Lower bounds from smaller clusters, for charges (+2, +2, −1, −1, −2) of masses (5, 5, 5, 5, 1) in a plane

Five point charges move in a continuous plane, with H = Σ pᵢ²/2mᵢ + Σᵢ<ⱼ qᵢqⱼ/rᵢⱼ and ħ = 1. Particles 1 to 5 have charges +2, +2, −1, −1, −2 and masses 5, 5, 5, 5, 1. E is the bottom of the spectrum, at zero total momentum, with identical particles symmetric in space. Labels such as 13 name groups of particles. Bound E by splitting H.

Bounds are rounded outwards (lower ones down, upper ones up). Gaps, and percentages of them, come from the printed numbers.

If H is split into pieces, E is at least the sum of their ground energies. An attraction −g/r with kinetic energy νk²/2, where the momentum k is conjugate to the separation, has the ground energy −2g²/ν. An isolated pair has ν = 1/mᵢ + 1/mⱼ:
attracting pairs | g | ν | energy alone
13, 14, 23, 24 | 2 | 0.4 | −20
15, 25 | 4 | 1.2 | −80/3

Drop the repulsions (12, 34, 35, 45) and divide each particle's kinetic energy equally among its attractions. Rounded down, the pairs get ν₁₃ = ν₁₄ = ν₂₃ = ν₂₄ = 1/6; ν₁₅ = ν₂₅ = 17/30, so E ≥ −2[4 × 4/(1/6) + 2 × 16/(17/30)] ≥ −304.95. Better, particle 1 gives 0.5 to 13 and 0.5 to 14; 2 gives 0.5 to 23 and 0.5 to 24; 3 gives 0.5 to 13 and 0.5 to 23; 4 gives 0.5 to 14 and 0.5 to 24; 5 gives 0.5 to 15 and 0.5 to 25. Then ν₁₃ = ν₁₄ = ν₂₃ = ν₂₄ = 0.2; ν₁₅ = ν₂₅ = 0.5, and E ≥ −2[4 × 4/0.2 + 2 × 16/0.5] = −288.00.

At zero total momentum p₁ can be eliminated, and any combination Σcₙpₙ with cⱼ − cᵢ = 1 (and c₁ = 0) is conjugate to the separation of i and j. A semidefinite program picks
k₁₃ = 0.523p₂ + p₃ + 0.386p₄ + 0.351p₅, ν₁₃ = 0.264
k₁₄ = 0.523p₂ + 0.386p₃ + p₄ + 0.351p₅, ν₁₄ = 0.264
k₁₅ = 0.274p₂ + 0.184p₃ + 0.184p₄ + p₅, ν₁₅ = 0.731
k₂₃ = −0.523p₂ + 0.477p₃ − 0.138p₄ − 0.172p₅, ν₂₃ = 0.264
k₂₄ = −0.523p₂ − 0.138p₃ + 0.477p₄ − 0.172p₅, ν₂₄ = 0.264
k₂₅ = −0.274p₂ − 0.09p₃ − 0.09p₄ + 0.726p₅, ν₂₅ = 0.731
To three decimals, Σνk² is 0.399p₂² + 0.399p₃² + 0.399p₄² + 1.197p₅² + 0.399p₂·p₃ + 0.399p₂·p₄ + 0.399p₂·p₅ + 0.399p₃·p₄ + 0.4p₃·p₅ + 0.4p₄·p₅, and twice the kinetic energy is 0.4p₂² + 0.4p₃² + 0.4p₄² + 1.2p₅² + 0.4p₂·p₃ + 0.4p₂·p₄ + 0.4p₂·p₅ + 0.4p₃·p₄ + 0.4p₃·p₅ + 0.4p₄·p₅. Unrounded, the latter minus the former is positive semidefinite. So E ≥ −2[4 × 4/0.264 + 2 × 16/0.731] ≥ −208.77.

A triple can also keep part of a repulsion. Each takes a positive part of the kinetic form, which fixes its three ν (rounded here, with their shares of the isolated values; the rest of each is spent in triples that lack that pair). Its energy is at least inf (hφ)/φ for its Hamiltonian h and any φ > 0 (Barta). Here log φ is a polynomial of 255 terms in compactified distances, and Bernstein expansions verify the infimum. With optimized shares:
134 (and likewise 234): potential −0.38/r₁₃ − 0.38/r₁₄ + 0.5/r₃₄, with ν₁₃ = 0.06411 (16%), ν₁₄ = 0.06411 (16%), ν₃₄ = 0.00920 (2.3%). Its pair 13 alone would have −4.505, and the triple is above −4.696.
135 (and likewise 145, 235, 245): potential −0.66/r₁₃ − 0.98/r₁₅ + 1/r₃₅, with ν₁₃ = 0.1055 (26%), ν₁₅ = 0.2130 (18%), ν₃₅ = 0.0629 (5.2%). Its pair 15 alone would have −9.018, and the triple is above −9.187.
123 (and likewise 124): potential −0.96/r₁₃ − 0.96/r₂₃ + 1.18/r₁₂, with ν₁₃ = 0.1711 (43%), ν₂₃ = 0.1711 (43%), ν₁₂ = 0.0182 (4.6%). Its pair 13 alone would have −10.77, and the triple is above −11.854.
125: potential −2.04/r₁₅ − 2.04/r₂₅ + 1.64/r₁₂, with ν₁₅ = 0.6331 (53%), ν₂₅ = 0.6331 (53%), ν₁₂ = 0.0211 (5.3%). Its pair 15 alone would have −13.15, and the triple is above −19.695.
So E ≥ −2 × 4.696 − 4 × 9.187 − 2 × 11.854 − 19.695 ≥ −89.55.

From above, 300 correlated Gaussians give E ≤ −65.45, in ball arithmetic. Relative to that energy:
pieces | E ≥ | gap | seconds
pairs, equal shares | −304.95 | 366% | –
pairs, tuned shares | −288.00 | 340% | –
pairs, mixed momenta | −208.77 | 219% | 0.02
triples | −89.55 | 37% | 190
Thus −89.55 ≤ E ≤ −65.45, from the row for triples. Triples close 83% of the gap that pairs leave.

The rest is uncertified. The triples' own trial energies add up to −88.47, so up to about 4.5% of their gap comes from bounding them, and the rest from the splitting. With the repulsions dropped, the best triples would give about −197. In the Gaussian state the repulsion is 30.7 (12), 9.62 (34) and 30.6 (35, 45), or 49% of the pairs' gap of 143.32. Each triple's mean in that state exceeds its bound. The last column is the loss, relative to |E|, of the best splitting without that triple and its copies.
triple | mean | excess, over all copies | loss without it
134 (×2) | −2.671 | 4.050 | 11%
135 (×4) | −5.822 | 13.460 | 40%
123 (×2) | −10.051 | 3.606 | 23%
125 | −16.724 | 2.971 | 18%

The relaxations' optimal ⟨1/r⟩, beside the Gaussian state's:
pairs | coupling | pairs' optimum | triples' optimum | Gaussians
12 | +4 | dropped | 6.6 | 7.67
13, 14, 23, 24 | −2 | 30.3 | 16 | 14.3
15, 25 | −4 | 21.9 | 12 | 10.9
34 | +1 | dropped | 6.2 | 9.62
35, 45 | +2 | dropped | 4.7 | 7.65